Masses 1, 1 and 5 with charges 1, 3 and 3 in a 3D trap, at coupling 0.2

In the 3D continuum (ħ = 1), with no exchange symmetry imposed,
H = p₁²/2 + p₂²/2 + p₃²/10 + r₁²/2 + 3r₂²/2 + 3r₃²/2 + 0.6/r₁₂ + 0.6/r₁₃ + 1.8/r₂₃.
Bound the lowest energy E.

Final and intermediate bounds are rounded outwards (lower ones down, upper ones up), with their coefficients rounded in the safe direction. Gaps come from the printed bounds.

1. No repulsion. Dropping the positive repulsion leaves independent oscillators, so E ≥ (3/2)(1 + √3 + √15/5) ≥ 5.259.

2. Tangents. By convexity in r², g/r ≥ 3g/(2d) − gr²/(2d³):
d = 1.7: 0.6/r₁₂ ≥ 0.5294 − 0.123r₁₂²/2
d = 1.5: 0.6/r₁₃ ≥ 0.6 − 0.178r₁₃²/2
d = 1.3: 1.8/r₂₃ ≥ 2.0769 − 0.820r₂₃²/2
The potential is then at least 3.2063 + Σ Kᵢⱼrᵢ·rⱼ/2, with K = [0.699, 0.123, 0.178; 0.123, 2.057, 0.82; 0.178, 0.82, 2.002].

3. A sum of squares. For symmetric B and the mass matrix M, Σ ‖(∇ⱼ + (Br)ⱼ)ψ‖²/(2mⱼ) ≥ 0 says that the kinetic energy plus r·BM⁻¹Br/2 is at least (3/2)Σ Bᵢᵢ/mᵢ. B = [0.82, 0.05, 0.11; 0.05, 1.41, 0.4; 0.11, 0.4, 3] leaves
K − BM⁻¹B = [0.02168, 0.0027, 0.0018; 0.0027, 0.0344, 0.0105; 0.0018, 0.0105, 0.0299],
which is diagonally dominant, hence nonnegative. Dropping it, E ≥ 3.2063 + (3/2)(0.82 + 1.41 + 3/5) ≥ 7.451.

4. A Gaussian trial state. In exp(−r·Cr/20), ⟨pᵢ²⟩ = 0.15Cᵢᵢ, and each Cartesian component has the covariance 5C⁻¹. A component of rᵢⱼ has the variance σ² = 5(C⁻¹ᵢᵢ + C⁻¹ⱼⱼ − 2C⁻¹ᵢⱼ), and ⟨1/rᵢⱼ⟩ = √(2/π)/σ. Take C = [8, 1, 1; 1, 14, 4; 1, 4, 29], whose leading minors are 8, 111, 3085, with C⁻¹ = [390, −25, −10; −25, 231, −31; −10, −31, 111]/3085.
Kinetic energy: 0.075(8 + 14 + 29/5) = 2.085
Trap: (15/2)(390 + 3·231 + 3·111)/3085 ≤ 3.4425
Repulsion: √(1234/π)·(0.6/√671 + 0.6/√521 + 1.8/√404) ≤ 2.7549
So E ≤ 2.085 + 3.4425 + 2.7549 ≤ 8.283.

Result: 7.451 ≤ E ≤ 8.283. The gap is 27.5% of the trial energy's rise above step 1, 3.024.

Second case. With no exchange symmetry imposed,
H = p₁²/2 + p₂²/2 + p₃²/10 + r₁²/2 + 3r₂²/2 + 3r₃²/2 + 1.5/r₁₂ + 1.5/r₁₃ + 4.5/r₂₃.

1. No repulsion. As in the last case.

2. Tangents. By convexity in r², g/r ≥ 3g/(2d) − gr²/(2d³):
d = 2: 1.5/r₁₂ ≥ 1.125 − 0.188r₁₂²/2
d = 1.8: 1.5/r₁₃ ≥ 1.25 − 0.258r₁₃²/2
d = 1.6: 4.5/r₂₃ ≥ 4.2187 − 1.099r₂₃²/2
The potential is then at least 6.5937 + Σ Kᵢⱼrᵢ·rⱼ/2, with K = [0.554, 0.188, 0.258; 0.188, 1.713, 1.099; 0.258, 1.099, 1.643].

3. A sum of squares. B = [0.73, 0.08, 0.17; 0.08, 1.27, 0.61; 0.17, 0.61, 2.48] leaves
K − BM⁻¹B = [0.00892, 0.00726, 0.00078; 0.00726, 0.01928, 0.00814; 0.00078, 0.00814, 0.01192],
which is diagonally dominant, hence nonnegative. Dropping it, E ≥ 6.5937 + (3/2)(0.73 + 1.27 + 2.48/5) ≥ 10.337.

4. A Gaussian trial state. Take C = [6, 1, 2; 1, 12, 7; 2, 7, 23], whose leading minors are 6, 71, 1319, with C⁻¹ = [227, −9, −17; −9, 134, −40; −17, −40, 71]/1319.
Kinetic energy: 0.075(6 + 12 + 23/5) = 1.695
Trap: (15/2)(227 + 3·134 + 3·71)/1319 ≤ 4.7878
Repulsion: √(527.6/π)·(1.5/√379 + 1.5/√332 + 4.5/√285) ≤ 5.5198
So E ≤ 1.695 + 4.7878 + 5.5198 ≤ 12.003.

Result: 10.337 ≤ E ≤ 12.003. The gap is 24.7% of the trial energy's rise above step 1, 6.744.

Third case. With no exchange symmetry imposed,
H = p₁²/2 + p₂²/2 + p₃²/10 + r₁²/2 + 3r₂²/2 + 3r₃²/2 + 3/r₁₂ + 3/r₁₃ + 9/r₂₃.

1. No repulsion. Dropping the positive repulsion leaves independent oscillators, so E ≥ (3/2)(1 + √3 + √15/5) ≥ 5.25.

2. Tangents. By convexity in r², g/r ≥ 3g/(2d) − gr²/(2d³):
d = 2.2: 3/r₁₂ ≥ 2.045 − 0.282r₁₂²/2
d = 2: 3/r₁₃ ≥ 2.25 − 0.375r₁₃²/2
d = 2: 9/r₂₃ ≥ 6.75 − 1.125r₂₃²/2
The potential is then at least 11.045 + Σ Kᵢⱼrᵢ·rⱼ/2, with K = [0.343, 0.282, 0.375; 0.282, 1.593, 1.125; 0.375, 1.125, 1.5].

3. A sum of squares. B = [0.54, 0.14, 0.29; 0.14, 1.21, 0.65; 0.29, 0.65, 2.21] leaves
K − BM⁻¹B = [0.01498, −0.0007, −0.00078; −0.0007, 0.0248, 0.0106; −0.00078, 0.0106, 0.01658],
which is diagonally dominant, hence nonnegative. Dropping it, E ≥ 11.045 + (3/2)(0.54 + 1.21 + 2.21/5) ≥ 14.33.

4. A Gaussian trial state. Take C = [5, 2, 3; 2, 11, 8; 3, 8, 19], whose leading minors are 5, 51, 646, with C⁻¹ = [145, −14, −17; −14, 86, −34; −17, −34, 51]/646.
Kinetic energy: 0.075(5 + 11 + 19/5) = 1.485
Trap: (15/2)(145 + 3·86 + 3·51)/646 ≤ 6.456
Repulsion: √(258.4/π)·(3/√259 + 3/√230 + 9/√205) ≤ 9.186
So E ≤ 1.485 + 6.456 + 9.186 ≤ 17.13.

Result: 14.33 ≤ E ≤ 17.13. The gap is 23.6% of the trial energy's rise above step 1, 11.88.